Building Bazley's bound for ¹A₁, ³B₂ and ¹B₂ in He₃⁴⁺ (isosceles triangle with apex angle 120°, R = 1.25 bohr)

Two electrons move in the continuum around fixed nuclei: He(1) and He(3) are each a distance R from He(2), at an angle of 120°, where R = 1.25. In atomic units Ĥ = h₁ + h₂ + 1/r₁₂, with h = −∇²/2 − 2/r_He(1) − 2/r_He(2) − 2/r_He(3). Energies omit the nuclear repulsion, 2·4/1.25 + 4/2.165 ≈ 8.248. The point group is C2v, with He(1) at (0, 1.08, −0.21), He(2) at (0, 0, 0.42) and He(3) at (0, −1.08, −0.21). In each of the sectors ¹A₁ (totally symmetric), ³B₂ (transforming like y) and ¹B₂, the levels are E₀ ≤ E₁ ≤ …, with each multiplet counted once. Which configurations carry the lower bound on E₀?

Bounds are rounded outwards (lower ones down, upper ones up). Gaps and percentages come from the printed numbers.

The states of h below −0.92 are counted by the eigenvalues above 1 of its Birman–Schwinger kernel. Expanding that in 1950 Sturmians, with a bound on the rest, shows that eigenvalue number 29 is at most 0.979, so there are only 28: 12×a₁ + 7×b₂ + 6×b₁ + 3×a₂. Gaussian orbitals |i⟩ approximate those, and 3×b₁ + 5×a₁ + 3×b₂ + a₂ more, marked °, allow for correlation. Bounds on their residuals prove h ≥ Σ eᵢ|i⟩⟨i| − 0.92(1 − P), where P projects on all 40. These are the main ones used below, with their radius about the centre of charge, their mean inverse distance from each kind of centre (which shows where they sit) and their e:

orbital | √⟨r²⟩ | ⟨1/r_He(1)⟩ | ⟨1/r_He(2)⟩ | e
1a₁ | 0.904 | 0.99 | 1.78 | −5.435
1b₂ | 1.27 | 1.35 | 0.84 | −4.354
2a₁ | 1.28 | 1.09 | 1.36 | −3.636
3a₁ | 1.6 | 0.73 | 0.78 | −2.583
4a₁ | 2.1 | 0.58 | 0.61 | −2.150
2b₂ | 1.9 | 0.64 | 0.67 | −2.035
3b₂ | 2.6 | 0.54 | 0.47 | −1.796
7b₂ | 4.6 | 0.31 | 0.29 | −1.018
13a₁° | 2.4 | 0.74 | 0.99 | −0.671
15a₁° | 2.4 | 1.09 | 0.82 | −0.400
10b₂° | 2.7 | 1.02 | 0.64 | −0.221

Without repulsion a configuration has its bare energy, the sum of its e. A state with an electron outside P is only known to lie above −5.435 − 0.92 = −6.355, a ceiling on every bound from these orbitals. Bazley's projection restores part of the repulsion: by Cauchy–Schwarz, 1/r₁₂ is at least the operator that is (Q r₁₂ Q)⁻¹ on a set Q of configurations and 0 elsewhere, so that replacement lowers every level. A bound is set either by an eigenvalue of the matrix inside Q or by something left outside. Q starts from the lowest configuration. Each later step adds the lowest one outside if that holds the bound down, and otherwise the one that gains most at that step. The first few give a certificate: with their bare energies D on a diagonal and a rounded matrix M ≥ Q r₁₂ Q, completing squares in D + M⁻¹ − x leaves as many negative ones as there are eigenvalues below x. That is done with the exact M⁻¹ and shown rounded, without terms under 0.0005, and rounding M and x can leave it a little below the table's row for the same configurations. The conclusions use each table's last row, and not these short certificates.

¹A₁ has 17·18/2 (a₁⊗a₁) + 10·11/2 (b₂⊗b₂) + 9·10/2 (b₁⊗b₁) + 4·5/2 (a₂⊗a₂) = 263 configurations. From above, 256 correlated Gaussians give −9.8169, which leaves 1.0531 to recover from bare (1a₁)².

added to Q | its bare energy | bound set by | E₀ ≥ | recovered
(1a₁)² | −5.435 − 5.435 = −10.870 | Q's matrix | −9.995 | 83.1%
(1b₂)² | −4.354 − 4.354 = −8.708 | Q's matrix | −9.971 | 85.4%
1a₁ 2a₁ | −5.435 − 3.636 = −9.071 | Q's matrix | −9.955 | 86.9%
(2a₁)² | −3.636 − 3.636 = −7.272 | Q's matrix | −9.940 | 88.3%
1a₁ 4a₁ | −5.435 − 2.150 = −7.585 | Q's matrix | −9.931 | 89.2%
1a₁ 3a₁ | −5.435 − 2.583 = −8.018 | Q's matrix | −9.924 | 89.8%
1a₁ 15a₁° | −5.435 − 0.400 = −5.835 | Q's matrix | −9.920 | 90.2%
all 263 |  | Q's matrix | −9.861 | 95.8%

For the first three, with x = −9.956:

rows of M | rows of M⁻¹, to four decimals | diagonal of D + M⁻¹ − x
1.143  −0.270  0.261 | 0.9378  0.1205  −0.1508 | 0.0238
−0.270  1.583  −0.414 | 0.1205  0.7050  0.2016 | 1.9530
0.261  −0.414  1.292 | −0.1508  0.2016  0.8690 | 1.7540

The quadratic form is about 1.953(v₂ + 0.062v₁ + 0.103v₃)² + 1.733(v₃ − 0.094v₁)² + 0.0010v₁². Outside Q nothing is below 1a₁ 3a₁ at −8.018, so E₀ ≥ −9.956, against the table's −9.955.

³B₂ has 17·10 (a₁⊗b₂) + 9·4 (b₁⊗a₂) = 206 configurations. From above, 256 correlated Gaussians give −9.1385, which leaves 0.6505 to recover from bare 1a₁ 1b₂.

added to Q | its bare energy | bound set by | E₀ ≥ | recovered
1a₁ 1b₂ | −5.435 − 4.354 = −9.789 | Q's matrix | −9.207 | 89.5%
1b₂ 2a₁ | −4.354 − 3.636 = −7.990 | Q's matrix | −9.193 | 91.6%
1b₂ 3a₁ | −4.354 − 2.583 = −6.937 | Q's matrix | −9.183 | 93.2%
1a₁ 3b₂ | −5.435 − 1.796 = −7.231 | Q's matrix | −9.178 | 93.9%
1a₁ 10b₂° | −5.435 − 0.221 = −5.656 | Q's matrix | −9.176 | 94.2%
1a₁ 7b₂ | −5.435 − 1.018 = −6.453 | Q's matrix | −9.173 | 94.7%
1b₂ 13a₁° | −4.354 − 0.671 = −5.025 | Q's matrix | −9.171 | 95.0%
all 206 |  | Q's matrix | −9.153 | 97.8%

For the first three, with x = −9.184:

rows of M | rows of M⁻¹, to four decimals | diagonal of D + M⁻¹ − x
1.718  −0.337  −0.282 | 0.6141  0.0984  0.0777 | 0.0091
−0.337  1.966  0.173 | 0.0984  0.5283  −0.0317 | 1.7223
−0.282  0.173  2.009 | 0.0777  −0.0317  0.5114 | 2.7584

The quadratic form is about 2.758(v₃ + 0.028v₁ − 0.011v₂)² + 1.722(v₂ + 0.058v₁)² + 0.0012v₁². Outside Q nothing is below 1a₁ 2b₂ at −7.470, so E₀ ≥ −9.184, against the table's −9.183.

¹B₂ has 17·10 (a₁⊗b₂) + 9·4 (b₁⊗a₂) = 206 configurations. From above, 256 correlated Gaussians give −8.7749, which leaves 1.0141 to recover from bare 1a₁ 1b₂.

added to Q | its bare energy | bound set by | E₀ ≥ | recovered
1a₁ 1b₂ | −5.435 − 4.354 = −9.789 | Q's matrix | −8.940 | 83.7%
1b₂ 2a₁ | −4.354 − 3.636 = −7.990 | Q's matrix | −8.921 | 85.6%
1a₁ 3b₂ | −5.435 − 1.796 = −7.231 | Q's matrix | −8.905 | 87.2%
1b₂ 4a₁ | −4.354 − 2.150 = −6.504 | Q's matrix | −8.895 | 88.2%
1a₁ 10b₂° | −5.435 − 0.221 = −5.656 | Q's matrix | −8.885 | 89.1%
1a₁ 7b₂ | −5.435 − 1.018 = −6.453 | Q's matrix | −8.875 | 90.1%
1b₂ 15a₁° | −4.354 − 0.400 = −4.754 | Q's matrix | −8.869 | 90.7%
all 206 |  | Q's matrix | −8.822 | 95.4%

For the first three, with x = −8.906:

rows of M | rows of M⁻¹, to four decimals | diagonal of D + M⁻¹ − x
1.179  −0.249  −0.276 | 0.9040  0.1667  0.0883 | 0.0210
−0.249  1.293  0.109 | 0.1667  0.8068  −0.0160 | 1.7228
−0.276  0.109  2.621 | 0.0883  −0.0160  0.3915 | 2.0665

The quadratic form is about 2.066(v₃ + 0.043v₁ − 0.008v₂)² + 1.723(v₂ + 0.097v₁)² + 0.0010v₁². Outside Q nothing is below 1a₁ 2b₂ at −7.470, so E₀ ≥ −8.906, against the table's −8.905.

Taking out of the full Q every configuration with an orbital of one symmetry lowers the bounds by:

orbitals | ¹A₁ | ³B₂ | ¹B₂
a₁ | 1.009 (to bare (1a₁)²) | 0.636 (to bare 1a₁ 1b₂) | 0.967 (to bare 1a₁ 1b₂)
b₂ | 0.037 | 0.636 (to bare 1a₁ 1b₂) | 0.967 (to bare 1a₁ 1b₂)
b₁ | 0.012 | 0.002 | 0.010
a₂ | 0.002 | 0.002 | 0.010

The full bounds took 27 s. In the vector that attains each (uncertified), the slack comes from the projected repulsion and from replacing h by e. Those two parts reach from the unrounded bound up to that vector's own true energy, and so need not add up to the gap to the Gaussians' upper bound. That gap is also given relative to the ionization energy (the ion's ground energy, from a separate trial function, less this level's upper bound: −5.433 + 9.816 = 4.383 for ¹A₁, −5.433 + 9.138 = 3.705 for ³B₂, −5.433 + 8.774 = 3.341 for ¹B₂).

sector | leading weights | true − projected repulsion | ⟨h₁ + h₂⟩ − bare | gap
¹A₁ | (1a₁)² 0.967, 1a₁ 2a₁ 0.015, (1b₂)² 0.010 | 0.9761 − 0.9317 = 0.0444 | 0.0065 | 0.0441 (1.0%)
³B₂ | 1a₁ 1b₂ 0.992, 1b₂ 2a₁ 0.0048, 1b₂ 3a₁ 0.0012 | 0.6235 − 0.6183 = 0.0052 | 0.0093 | 0.0145 (0.39%)
¹B₂ | 1a₁ 1b₂ 0.974, 1b₂ 2a₁ 0.014, 1a₁ 3b₂ 0.0052 | 0.9495 − 0.9059 = 0.0436 | 0.0099 | 0.0471 (1.4%)